Young-diagram inequalities for the SU(3) diamond chain with bonds between its nodes

For each n ∈ ℤ, the sites aₙ, bₙ and cₙ have three states (colours), P swaps two sites, and

H = Σₙ [−P(aₙ, bₙ) − P(aₙ, cₙ) − P(bₙ, aₙ₊₁) − P(cₙ, aₙ₊₁) + 2 P(bₙ, cₙ) + P(aₙ, aₙ₊₁)].

Bound the ground-state energy per cell, e, in exact rationals.

Bounds and percentage ranges are rounded outwards (lower ends down, upper ends up). The gap and percentages come from the printed bounds.

Averaged over n, let x = ⟨P(aₙ, bₙ) + P(aₙ, cₙ) + P(bₙ, aₙ₊₁) + P(cₙ, aₙ₊₁)⟩/4, y = ⟨P(bₙ, cₙ)⟩ and z = ⟨P(aₙ, aₙ₊₁)⟩, so that e = −4x + 2y + z. A block here is two groups of sites, with one coupling inside each and one between them. The sum P(A) of all swaps in a group equals Σ(column − row) over the boxes of its Young diagram, which has at most three rows and is written by row lengths. The swaps across are P(A; B) = P(A ∪ B) − P(A) − P(B), and α⊗β → γ gives the diagrams of A, B and A ∪ B. A block's lowest level, averaged over its images under the lattice's symmetries, is a linear inequality on the means, and a linear program combines these.

Single bonds give x ≤ 1, y ≥ −1 and z ≥ −1, so e ≥ −4 − 2 − 1 = −7.

Blocks of three sites:
- −2P(a₁, a₂; b₁) + P(a₁, a₂) is least for [11]⊗[1] → [21], at −2(0 + 1) + (−1) = −3, tied with [2]⊗[1] → [3], so −4x + z ≥ −3 (the last optimum had −5).
Then e = (−4x + z) + 2y ≥ −3 − 2 = −5. An optimal point is x = 1/2, y = −1, z = −1. Such blocks of four, five or six gain nothing in x, y and z alone.

All two-group blocks of up to six among seven consecutive sites (ordered a₁, b₁, c₁, a₂, …), with 9 unknowns, stay at −5.

From above, take products of antisymmetrized blocks. A swap is −1 inside one, and between blocks its mean is the chance of equal colours. Periods of 1, 2, 3 and 4 cells were searched.
- Single sites, repeated every two cells: give colour 1 to a₁, b₁, b₂ and colour 2 to c₁, a₂, c₂. Then x = (4×1 + 4×0)/8 = 1/2, y = 0 and z = 0, so e ≤ −2.
- Pairs, repeated every two cells: antisymmetrize a₁a₂ in colours {1, 2}, b₁c₁ in colours {1, 2} and b₂c₂ in colours {1, 2}. Then x = 1/2, y = −1 and z = (−1 + 1/2)/2 = −1/4, so e ≤ −17/4 = −4.25.
- Up to three sites: nothing lower was found.

Numerically, weighted clusters of 9 sites certify e ≥ −4.712 (3 s for the best cluster tried), and a matrix-product state of bond dimension 32 certifies e ≤ −4.486 (5 s). The gap between the rational bounds −5 and −17/4 is 0.750, about 18% of the best upper bound's depth below the infinite-temperature energy of −1/3. By the numerical bounds, the rational lower bound's own error is 38 to 69% of that gap.

The matrix-product state has x = 0.48157, y = −0.99977 and z = −0.56113 (uncertified). Its excess over −5, which includes its own error, is the sum of each inequality's slack times its multiplier:

inequality | slack | multiplier | product
−4x + z ≥ −3 | 0.51259 | 1 | 0.5126
y ≥ −1 | 0.00023 | 2 | 0.0005

These products, from the rounded means, add up to 0.5131.